When do the charges 5 and −6 bind the state (0,1,2)?

An electron in ℝ³ has H = −½Δ − 5/r_A + 6/r_B in atomic units, with A and B fixed R apart. In ξ = (r_A+r_B)/R and η = (r_B−r_A)/R, that state has axial angular momentum m = 2, no node in ξ and one node in η. We enclose the critical distance R* beyond which its energy E is negative.

Bounds are rounded outwards (lower ones down, upper ones up). Gaps and percentages come from the printed bounds, and the last table's shares are rounded down.

Far apart it is A's n = 4 parabolic state with n₁ = 0 and n₂ = 1, and E ≈ −25/32 + 6/R + 36/(5R²), whose first two terms cancel at R = 7.68. By scaling, a level once bound stays so as R grows. At zero energy, 2r_Ar_B·H splits into X = −∂(ξ²−1)∂ + 4/(ξ²−1) + Rξ and Y = −∂(1−η²)∂ + 4/(1−η²) − 11Rη. The state is bound exactly when X's lowest eigenvalue α and Y's second β have α + β < 0.
Put κ² = 2R and x = κ(ξ−1). Expand in Laguerre functions, f = x e^(−x/2) Σ cₖLₖ⁽²⁾(x), whose squared norms go as the binomials C(k+2,2). X is the diagonal κ(2k+3) + κ²/2 + ¼, plus D†D with D = x d/dx + ½, minus 2κ/(x+2κ). D†D is a sum of squares, Σ ¼C(k+2,2)[k·cₖ₋₁ − (k+3)cₖ₊₁]². The last term is −1 plus more squares, since f²x/(x+2κ) is the minimum of (f−d)² + xd²/(2κ) over a second series d with coefficients dₖ. On series Σ (2l+1)uₗPₗ⁽²⁾(η) of associated Legendre functions, Y has the form Σ C(l+2,4)[(2l+1)(l²+l−11R)uₗ² + 11R(l+3)(uₗ−uₗ₊₁)²]. Dropping squares lowers every eigenvalue, setting coefficients to zero raises it, and the negative pivots of Gaussian elimination count a form's negative eigenvalues. Forms are shown rounded, but their pivots come from the exact ones.

Take κ = 3.8, so R = 7.22, and drop the squares that reach k ≥ 3 or l ≥ 11. X − 18.5 leaves a tail ≥ 22.1 and
−0.63c₀² + 20.91c₁² + 87.42c₂² + 0.25(3c₁)² + 0.75(c₀ − 4c₂)² + (c₀ − d₀)² + 3(c₁ − d₁)² + 6(c₂ − d₂)² + 0.3947(d₀ − d₁)² + 1.579(d₁ − d₂)²,
with the pivots 1.39 (d₀), 0.403 (c₀), 4.66 (d₁), 24.2 (c₁), 7.00 (d₂), 75.5 (c₂), so α ≥ 18.5. Y + 18.5 leaves a tail ≥ 71.0 and this matrix:
l | diagonal | to l+1 | pivot
2 | 122.5 | −397.1 | 123
3 | 1068 | −2383 | −220
4 | 5198 | −8339 | 31030
5 | 18673 | −22238 | 16431
6 | 55055 | −50035 | 24960
7 | 140805 | −100069 | 40504
8 | 323085 | −183460 | 75856
9 | 680295 | −314503 | 236593
10 | 824690 | – | 406621
With one negative pivot, β ≥ −18.5, so R* ≥ 7.22.

Take κ = 3.9, so R = 7.605, and zero the coefficients with k ≥ 3 or l ≥ 11. X − 20 leaves the form
−1.445c₀² + 19.07c₁² + 84.93c₂² + 0.25(3c₁)² + 0.75(c₀ − 4c₂)² + 1.5(2c₁)² + 2.5(3c₂)² + (c₀ − d₀)² + 3(c₁ − d₁)² + 6(c₂ − d₂)² + 0.3846(d₀ − d₁)² + 1.538(d₁ − d₂)² + 3.846d₂²,
with the pivots 1.38 (d₀), −0.417 (c₀), 5.00 (d₁), 28.5 (c₁), 10.9 (d₂), 144 (c₂), so α < 20. Y + 20 leaves this matrix:
l | diagonal | to l+1 | pivot
2 | 130 | −418.3 | 130
3 | 1120 | −2510 | −226
4 | 5400 | −8784 | 33293
5 | 19250 | −23423 | 16933
6 | 56420 | −52703 | 24018
7 | 143640 | −105405 | 27993
8 | 328440 | −193243 | −68455
9 | 689700 | −331274 | 1.24×10⁶
10 | 1351350 | – | 1.26×10⁶
With 2 negative pivots, β < −20, so R* < 7.605.

With R tuned, longer cuts close in on R*:
Laguerre terms | Legendre terms | R* ≥ | R* < | gap/R* | time
2 | 3 | 3.78 | none | – | 10 ms
2 | 5 | 5.34 | 9.48 | 57% | 10 ms
2 | 7 | 6.75 | 7.44 | 9.4% | 10 ms
3 | 9 | 7.311 | 7.326 | 0.20% | 20 ms
4 | 11 | 7.3206 | 7.3242 | 0.049% | 20 ms
6 | 11 | 7.32361 | 7.32376 | 0.0020% | 30 ms
9 | 13 | 7.32373829 | 7.32373860 | 4.2×10⁻⁶% | 40 ms
The estimate 7.68 was 4.9% too large.

Past 7.32, separation at E < 0 encloses the energy:
R | E | share of −25/32, at least | large-R series
8.1 | [−0.0499, −0.0498] | 6.3% | 0.0692
9.5 | [−0.137, −0.136] | 17% | −0.0699
12 | [−0.260, −0.259] | 33% | −0.231
15 | [−0.362, −0.361] | 46% | −0.349
22 | [−0.497, −0.496] | 63% | −0.494
37 | [−0.615, −0.614] | 78% | −0.614